Delsarte–Yudin and Cohn–Woo three-point bounds for 31 particles on the sphere S⁴ with the Coulomb repulsion 1/r

N = 31 classical particles lie on the unit sphere in ℝ⁵, and r is the chord between two. The energy E sums 1/r over all 465 pairs, and E₀ is its minimum.

Bounds are rounded outwards (lower ones down, upper ones up). The percentages that pairs and triples leave or close come from the printed bounds.

With t = x·y = 1 − r²/2, a pair has f(t) = 1/(2 − 2t)^(1/2). The zonal polynomials of S⁴ are P₁ = t, P₂ = (5t² − 1)/4, P₃ = (7t³ − 3t)/4, P₄ = (21t⁴ − 14t² + 1)/8, P₅ = (33t⁵ − 30t³ + 5t)/8, P₆ = (429t⁶ − 495t⁴ + 135t² − 5)/64, … By the addition theorem, each structure factor S_k = 1 + (2/31) Σ_pairs P_k(t) is a sum of squares. For h = Σ c_k P_k,
E = 480.5 c₀ − 15.5 h(1) + Σ_pairs (f − h) + 15.5 Σ_(k≥1) c_k S_k,
so E₀ ≥ 480.5 c₀ − 15.5 h(1) if h ≤ f and c₁, c₂, … ≥ 0.

Where should h touch f? The uniform moments are ⟨t^j⟩ = 0, 1/5, 0, 3/35, 0, 1/21, … If S₁ to S_m vanished, a particle's 30 partners would have Σ t^j = 31⟨t^j⟩ − 1 = −1, 26/5, −1, 58/35, −1, 10/21, … up to j = m. Rule m, the Gauss or Radau quadrature for these sums, puts w partners at each root t of a polynomial. As f's derivatives are nonnegative, its Hermite interpolant there is an h ≤ f. Each has c_k ≥ 0, and proves E₀ ≥ 15.5 Σ w f. The last column is the rule's own 1 + Σ w P_(m+1)(t), which no real configuration can make negative. All entries are calculated from the unrounded t and w.
m | polynomial | t (w) | f(t) | lower bound | S_(m+1)
1 | 30t + 1 | −1/30 (30) | 0.6956 | 323.4 | −6.5
2 | (t + 1)(145t − 21) | −1 (4.67), 0.145 (25.33) | 0.5000, 0.7646 | 336.40 | −6.3
3 | 125t² + 20t − 21 | −0.498 (13.32), 0.338 (16.68) | 0.5778, 0.8688 | 343.90 | −1.6
4 | (t + 1)(147t² − 2t − 21) | −1 (1.07), −0.371 (14.64), 0.385 (14.29) | 0.5000, 0.6039, 0.9015 | 345.030 | −0.20
5 | 77t³ + 70t² − 13t − 10 | −0.942 (1.41), −0.355 (14.49), 0.388 (14.1) | 0.5074, 0.6074, 0.9040 | 345.079 | 3.9
At m = 6, the rule has a root outside (−1, 1). Rule 5 has S₇ = 0.93, S₈ = −0.33, S₉ = 0.74, S₁₀ = 1.4, S₁₁ = 1.1. Imposing S_k ≥ 0 up to k = 20 gives 345.082.

For an explicit h of degree 5, round the nodes to −0.9, −0.9, −0.4, −0.4, 0.4, 0.4 (doubled where h is tangent). Calculated unrounded and shown to 5 decimals, f's divided differences are
order 0: 0.51299, 0.51299, 0.59761, 0.59761, 0.91287, 0.91287
order 1: 0.135, 0.16925, 0.21343, 0.39407, 0.76073
order 2: 0.06851, 0.08837, 0.2258, 0.45832
order 3: 0.03972, 0.10572, 0.29065
order 4: 0.05076, 0.14226
order 5: 0.07038
h = 0.51299 + 0.135(t + 0.9) + 0.06851(t + 0.9)² + 0.03972(t + 0.9)²(t + 0.4) + 0.05076(t + 0.9)²(t + 0.4)² + 0.07038(t + 0.9)²(t + 0.4)²(t − 0.4)
= 0.70578 + 0.34937t + 0.27626t² + 0.26813t³ + 0.2056t⁴ + 0.07038t⁵
= 0.77865 + 0.48104 P₁ + 0.33067 P₂ + 0.18978 P₃ + 0.07832 P₄ + 0.01706 P₅.
Here f − h = (t + 0.9)²(t + 0.4)²(t − 0.4)² f⁽⁶⁾(ξ)/720 ≥ 0, h(1) = 1.87552 and E₀ ≥ 345.07.

Could real particles follow rule 5? Call its shells A, B, C. The polynomials ℓ_a = Σ ℓ_ak P_k that are 1 on shell a and 0 on the others are 0.0796 − 0.0421 P₁ + 1.0252 P₂, 0.3797 − 1.2699 P₁ − 1.8343 P₂, 0.5407 + 1.312 P₁ + 0.8091 P₂. Sums of their products would be uniform averages, so a pair in shell c, at t, would carry 31 Σ ℓ_ak ℓ_bk P_k(t)/n_k − ℓ_a(1)δ_bc − ℓ_b(1)δ_ac triangles with the other sides a and b, where n_k = 1, 5, 14 counts harmonics. The table uses the unrounded t and ℓ, and takes each triangle on one of its sides.
ab on c | Gram determinant | count
AA on A | −3.333 | 0.06
AB on A | −1.531 | −0.228
AC on A | −0.236 | 0.573
BB on A | −0.377 | 1.451
BC on A | 0.096 | 13.271
CC on A | −0.472 | 0.256
BB on B | 0.532 | 5.678
BC on B | 0.695 | 7.675
CC on B | 0.466 | 5.139
CC on C | 0.665 | 7.793
The count is negative for AB on A. The count is positive, although a negative determinant forbids the triangle, for AA on A, AC on A, BB on A and CC on A.

For three distinct particles x, y, z let u = x·y, v = x·z, p = y·z − uv and q = (1 − u²)(1 − v²). The zonal polynomials of the azimuths about x become Q₀ = 1, Q₁ = p, Q₂ = (4p² − q)/3, Q₃ = 2p³ − pq, Q₄ = (16p⁴ − 12p²q + q²)/5, Q₅ = (16p⁵ − 16p³q + 3pq²)/3, … Averaged over triples, M_k[i, j] = 29⟨u^i v^j Q_k⟩ + ⟨u^(i+j) (1 − u²)^k⟩ is positive semidefinite, by the same addition theorem, and the Gram determinant requires q ≥ p². A semidefinite program adds this up to total degree D, and interval arithmetic verifies its bound.
D | moments | nearest shells t (w) with w > 0.06, uncertified | lower bound | seconds
10 | 66 | −1 (0.8), −0.94 (0.3), −0.41 (11.8), −0.18 (3.2), 0.39 (13.8) | 345.106 | 1.0
12 | 101 | …, −0.43 (7.9), −0.3 (6.6), 0.08 (0.8), 0.39 (13), 0.47 (0.7) | 345.125 | 1.0
14 | 146 | …, −0.5 (1.8), −0.36 (11.9), −0.09 (1.1), 0.28 (2), 0.4 (12) | 345.134 | 3.2
16 | 203 | …, −0.41 (11.3), −0.25 (2.3), 0.01 (1.5), 0.34 (4), 0.41 (9.6) | 345.166 | 32

The best of 1000 numerical descents has, numerically, 6 kinds of site (8 + 8 + 6 + 4 + 4 + 1), with t from −0.998 to 0.499. Its verified energy gives 345.166 ≤ E₀ ≤ 345.308. Random positions average 372.00, so the correlation energy (the amount that the upper bound saves) is 26.69. Pairs alone leave 0.85% of the correlation energy. Triples close 10.6% of that at D = 10, 19.0% at D = 12, 23.0% at D = 14 and 37.2% at D = 16, leaving 0.53%.

At D = 14 the gain over pairs (uncertified) falls to 92% without M₀, 36% without M₁, 58% without M₂, 66% without M₃ and 95% without M₄. It stays above 95% without any one of q ≥ p² and M₅. These tests don't cover the other constraints. At D = 16, S₁ to S₉ are 0, 0, 0, 0.0027, 0.094, 4.0, 0.15, 0.81, 0.023 in the relaxed optimum (where 0 means under 10⁻⁴) and 8.7×10⁻⁹, 0.00013, 0.012, 0.057, 0.13, 3.8, 0.30, 0.81, 0.13 in the trial. On the trial, the certificate's slack comes from penalized triangles (26%), M₂ (25%), M₃ (21%), M₇ (15%), M₀ (6%) and smaller terms (7%). No pair's slack can exceed the gap, so interval bounds on it show that a ground state has every r ≥ 0.36.